Lehmann's bounds on three ³Σu⁺ levels of He₅⁸⁺ (line, R = 1.25 bohr)

Two electrons move in the continuum around fixed nuclei: He(1), He(2), He(3), He(4) and He(5) lie on a line in that order, with spacing R, where R = 1.25. In atomic units Ĥ = h₁ + h₂ + 1/r₁₂, with h = −∇²/2 − 2/r_He(1) − 2/r_He(2) − 2/r_He(3) − 2/r_He(4) − 2/r_He(5). Energies omit the nuclear repulsion, 4·4/1.25 + 3·4/2.5 + 2·4/3.75 + 4/5 ≈ 20.533. The point group is D∞h, of whose rotations about the z axis only multiples of 45° are used to sort the states. In the sector ³Σu⁺ (transforming like z), the levels are E₀ ≤ E₁ ≤ …, with each multiplet counted once. Enclose the lowest few together.

Energy bounds are rounded outwards (lower ones and ρ down, upper ones up), and certified gaps are rounded up. Heights above E₀ and their percentages come from the printed bounds.

The states of h below −2.4 are counted by the eigenvalues above 1 of its Birman–Schwinger kernel. Expanding that in 3250 Sturmians, with a bound on the rest, shows that eigenvalue number 24 is at most 0.99, so there are only 23: 5×σg + 4×σu + 3×πu + 2×πg + δg + δu. Gaussian orbitals |i⟩ approximate those, and 2×σg + 2×σu + πg + πu more allow for correlation. Bounds on their residuals prove h ≥ Σ eᵢ|i⟩⟨i| − 2.4(1 − P), where P projects on all 31. These are the main ones used below, with their radius about the centre of charge, their mean inverse distance from each kind of centre (which shows where they sit) and their e:

orbital | √⟨r²⟩ | ⟨1/r_He(1)⟩ | ⟨1/r_He(2)⟩ | ⟨1/r_He(3)⟩ | e
1σg | 1.05 | 0.46 | 1.02 | 1.63 | −7.074
1σu | 1.58 | 0.62 | 1.24 | 0.75 | −6.467
2σg | 1.80 | 0.76 | 0.88 | 1.13 | −5.809
2σu | 2.34 | 1.07 | 0.68 | 0.56 | −4.963
3σg | 2.2 | 0.94 | 0.86 | 0.82 | −4.547
4σg | 2.0 | 0.37 | 0.56 | 0.72 | −3.532
3σu | 2.4 | 0.42 | 0.58 | 0.48 | −3.046

Without repulsion a configuration has its bare energy, the sum of its e. A state with an electron outside P is only known to lie above −7.074 − 2.4 = −9.474, a ceiling on every bound from these orbitals. Bazley's projection restores part of the repulsion: by Cauchy–Schwarz, 1/r₁₂ is at least the operator that is (Q r₁₂ Q)⁻¹ on a set Q of configurations and 0 elsewhere, so that replacement lowers every level.

Alone in Q, a configuration is lifted by 1/⟨r₁₂⟩, which is less than its true ⟨1/r₁₂⟩, while the others stay at their bare energies. The lowest few are:

sector | configuration | bare | ⟨r₁₂⟩ | bare + 1/⟨r₁₂⟩ | ⟨1/r₁₂⟩
³Σu⁺ | 1σg 1σu | −7.074 − 6.467 = −13.541 | 2.142 | −13.07 | 0.544
³Σu⁺ | 1σu 2σg | −6.467 − 5.809 = −12.276 | 2.675 | −11.90 | 0.489
³Σu⁺ | 1σg 2σu | −7.074 − 4.963 = −12.037 | 2.380 | −11.62 | 0.507
³Σu⁺ | 1σu 3σg | −6.467 − 4.547 = −11.014 | 2.416 | −10.60 | 0.549
³Σu⁺ | 2σg 2σu | −5.809 − 4.963 = −10.772 | 3.065 | −10.45 | 0.468
³Σu⁺ | 1σg 3σu | −7.074 − 3.046 = −10.120 | 2.486 | −9.72 | 0.476
³Σu⁺ | 1σu 4σg | −6.467 − 3.532 = −9.999 | 2.372 | −9.58 | 0.489

That projection supplies a ρ ≤ Eₙ. Take the lowest n Ritz functions ψ of K correlated Gaussians, with upper bounds λ and residuals r = (Ĥ − λ)ψ. If their matrix of (Ĥ − x)(Ĥ − ρ) has k negative eigenvalues, then at least k levels lie between x and ρ, so Eₙ₋ₖ > x. That is Lehmann's bound. Even with half its kinetic energy, h is certified to stay above −10.9. So with T the electrons' kinetic energy and any s > 0, Ĥ + c ≥ (T + s)/2 for c = 21.8 + s/2. Dividing the product by Ĥ + c gives a weighted bound, in which (ρ + c)μ takes the place of ‖r‖² when x is near λ, for a certified μ ≥ 2⟨r|(T + s)⁻¹|r⟩. For comparison, "one by one" estimates the gap from applying that to single functions from the top down, each taking as its ρ the better of the result for the level above and Bazley's bound on it.

³Σu⁺ has 7·6 (σg⊗σu) + 4·3 (πu⊗πg) + 1·1 (δg⊗δu) = 55 configurations. With Q made from the lowest orbitals:

orbitals | size of Q | E₀ ≥ | E₁ ≥ | E₂ ≥ | E₃ ≥
2 | 1 | −13.075 | −12.276 | −12.037 | −11.014
3 | 2 | −13.050 | −12.037 | −11.859 | −11.014
4 | 4 | −13.040 | −11.830 | −11.597 | −11.014
7 | 6 | −13.038 | −11.820 | −11.581 | −10.560
12 | 10 | −13.037 | −11.819 | −11.580 | −10.559
23 | 27 | −13.033 | −11.810 | −11.564 | −10.541
26 | 42 | −13.032 | −11.806 | −11.561 | −10.524
31 | 55 | −13.031 | −11.804 | −11.560 | −10.522

Take n = 3, ρ = −10.522, s = 5 and c = 24.3. In brackets is each Ritz value's gap to its weighted lower bound, with both rounded outwards:

K | λ₀ | λ₁ | λ₂ | seconds
6 | −12.760 (5.386) | −11.336 (4.877) | −11.111 (3.532) | 0.6
12 | −12.942 (1.550) | −11.659 (2.244) | −11.384 (2.339) | 1.2
24 | −12.999 (0.253) | −11.754 (0.847) | −11.503 (0.942) | 2.5
48 | −13.018 (0.054) | −11.783 (0.177) | −11.539 (0.262) | 6.4
96 | −13.0224 (0.0092) | −11.790 (0.025) | −11.547 (0.042) | 21
192 | −13.02305 (0.00095) | −11.7912 (0.0032) | −11.5488 (0.0047) | 74

At K = 192, the certified gaps compare with the estimates from the matrix's diagonal alone:

level | ‖r‖²/(ρ − λ) | unweighted gap | μ(ρ + c)/(ρ − λ) | weighted gap | one by one
E₀ | 0.666/2.50105 ≈ 0.27 | 0.27 | 0.000171·13.778/2.50105 ≈ 0.00094 | 0.00095 | 0.0018
E₁ | 0.832/1.2692 ≈ 0.66 | 0.67 | 0.000284·13.778/1.2692 ≈ 0.0031 | 0.0032 | 0.015
E₂ | 0.829/1.0268 ≈ 0.81 | 0.81 | 0.000339·13.778/1.0268 ≈ 0.0045 | 0.0047 | 0.0045

level | leading configurations (uncertified) | best enclosure | height above E₀
E₀ | 1σg 1σu 98% | [−13.02400, −13.02305] | —
E₁ | 1σu 2σg 95% | [−11.7944, −11.7912] | [1.22865, 1.23280] (±0.17%)
E₂ | 1σg 2σu 96% | [−11.5535, −11.5488] | [1.46955, 1.47520] (±0.19%)